Four strictly correlated electrons in a harmonic dot

In the continuous plane, four electrons have the angle-averaged density ρ of oscillator orbitals of unit length. By radial nodes and angular momentum, the occupations are 2 in (0, 0) and 2 in (0, 1). Pairs at distance d repel with w = 1/d. V is the least mean repulsion of any plan, a joint distribution of the 4 positions with density ρ.

Bounds on V are rounded outwards (lower ones down, upper ones up), and percentages come from the printed numbers.

A first bound uses only ∫r²ρ = 2·1 + 2·2 = 6. As Σ_{i<j} d² = 4Σ|r_i|² − |Σr_i|², the mean d² of the 6 pairs is at most (2/3)·6 = 4, and since w is falling and convex in d², V is at least 6 times w at that d²: V ≥ 3.00.

Upper bounds. The mean number N(r) within r is 1, 2, … at r = 0.720, 1.07, 1.45. Cut ρ into 1600 thin annuli of equal weight, deal them into 400 equally likely configurations, optimize each one's angles and rotate it at random. Placing electrons at N(r) = t, 1 + t, 2 + t, … for 0 < t < 1 gives V ≤ 3.52532, the zigzag t, 2 − t, 2 + t, 4 − t gives 3.46919, and annealing the deal gives 3.46266 (2 s).

Lower bounds. Suppose w ≥ g = u(r) + u(r′) + Σ_{l≤L} K_l(r, r′) cos lθ at all radii and mutual angles θ, where each kernel K_l is positive semidefinite. Summed over all pairs and self-pairs, its term is a sum of squared multipole moments, which average at least those of ρ (zero for l > 0). So V ≥ 3∫ρu + ½∬ρρK₀ − ½Σ∫ρK_l(r, r). A semidefinite program finds g in 18 radial splines, and interval arithmetic checks it everywhere, lowering it slightly where needed. Gaps to the best plan are relative to its repulsion:
L | unknowns | V ≥ | gap | time | g at r = r′ = 1.1
0 | 171 | 2.92225 | 16% | 4 s | 0.455
1 | 342 | 3.42308 | 1.1% | 5 s | 0.626 + 0.208 cos θ
2 | 513 | 3.46098 | 0.049% | 6 s | 0.687 + 0.281 cos θ + 0.048 cos 2θ
3 | 684 | 3.46115 | 0.044% | 7 s | 0.688 + 0.283 cos θ + 0.049 cos 2θ
Terms of g under 0.0005 in size are left out.

So 3.46115 ≤ V ≤ 3.46266. What follows is uncertified.

The bound's derivative approximates the Kantorovich potential v = δV/δρ; a trap −v would balance the repulsion. The last three columns are averages over the best plan, for an electron at r and for the count within r:
r | N(r) | ρ | v − v(2) | r² × outward force | distance to nearest neighbour | count's variance
0.32 | 0.20 | 0.63 | 1.34 | 0.06 | 1.3 | 0.16
0.55 | 0.60 | 0.61 | 1.18 | 0.24 | 1.4 | 0.24
0.72 | 1.00 | 0.58 | 1.04 | 0.44 | 1.4 | 0.01
0.87 | 1.41 | 0.52 | 0.905 | 0.67 | 1.4 | 0.24
1 | 1.79 | 0.47 | 0.786 | 0.92 | 1.3 | 0.17
1.1 | 2.09 | 0.42 | 0.693 | 1.14 | 1.4 | 0.22
1.3 | 2.64 | 0.32 | 0.511 | 1.50 | 1.4 | 0.24
1.5 | 3.10 | 0.22 | 0.342 | 1.80 | 1.5 | 0.09
1.7 | 3.46 | 0.14 | 0.192 | 2.05 | 1.6 | 0.25
2 | 3.78 | 0.058 | 0 | 2.32 | 1.9 | 0.17

How closely the rounded series for g follow w at r = r′ = 1.1:
θ | w | L = 1 | L = 2 | L = 3
15° | 3.482 | 0.827 | 1.000 | 1.004
30° | 1.756 | 0.806 | 0.954 | 0.958
45° | 1.188 | 0.773 | 0.886 | 0.888
60° | 0.909 | 0.730 | 0.804 | 0.805
75° | 0.747 | 0.680 | 0.718 | 0.719
90° | 0.643 | 0.626 | 0.639 | 0.639
105° | 0.573 | 0.572 | 0.573 | 0.572
120° | 0.525 | 0.522 | 0.523 | 0.522
150° | 0.471 | 0.446 | 0.468 | 0.467
180° | 0.455 | 0.418 | 0.454 | 0.454

Each program's dual is a relaxed pair distribution. In any plan 4 + 2⟨Σ_{i<j} cos lθ⟩ is a mean square, but these distributions need to keep it nonnegative only for l ≤ L:
l | L = 1 | L = 2 | L = 3 | plan
1 | 0.2 | 0.2 | 0.3 | 0.2
2 | −5 | 0.3 | 0.3 | 0.2
3 | 13 | 2.1 | 2.5 | 2.1
4 | 6 | 11 | 11 | 10
5 | −4 | −0.8 | −0.4 | 2.3
6 | 7 | 5 | 4 | 2.6

Some of the plan's configurations, as radii and angles from the outermost, with their repulsion before rounding:
1.5 at 0°, 1.4 at 144°, 1.1 at 252°, 0.23 at 66°: repulsion 3.50
1.7 at 0°, 1.3 at 160°, 0.97 at 262°, 0.39 at 66°: repulsion 3.49
1.8 at 0°, 1.2 at 168°, 0.90 at 268°, 0.50 at 71°: repulsion 3.49
2.1 at 0°, 1.1 at 172°, 0.83 at 275°, 0.60 at 68°: repulsion 3.40
2.2 at 0°, 1.1 at 177°, 0.75 at 282°, 0.68 at 72°: repulsion 3.34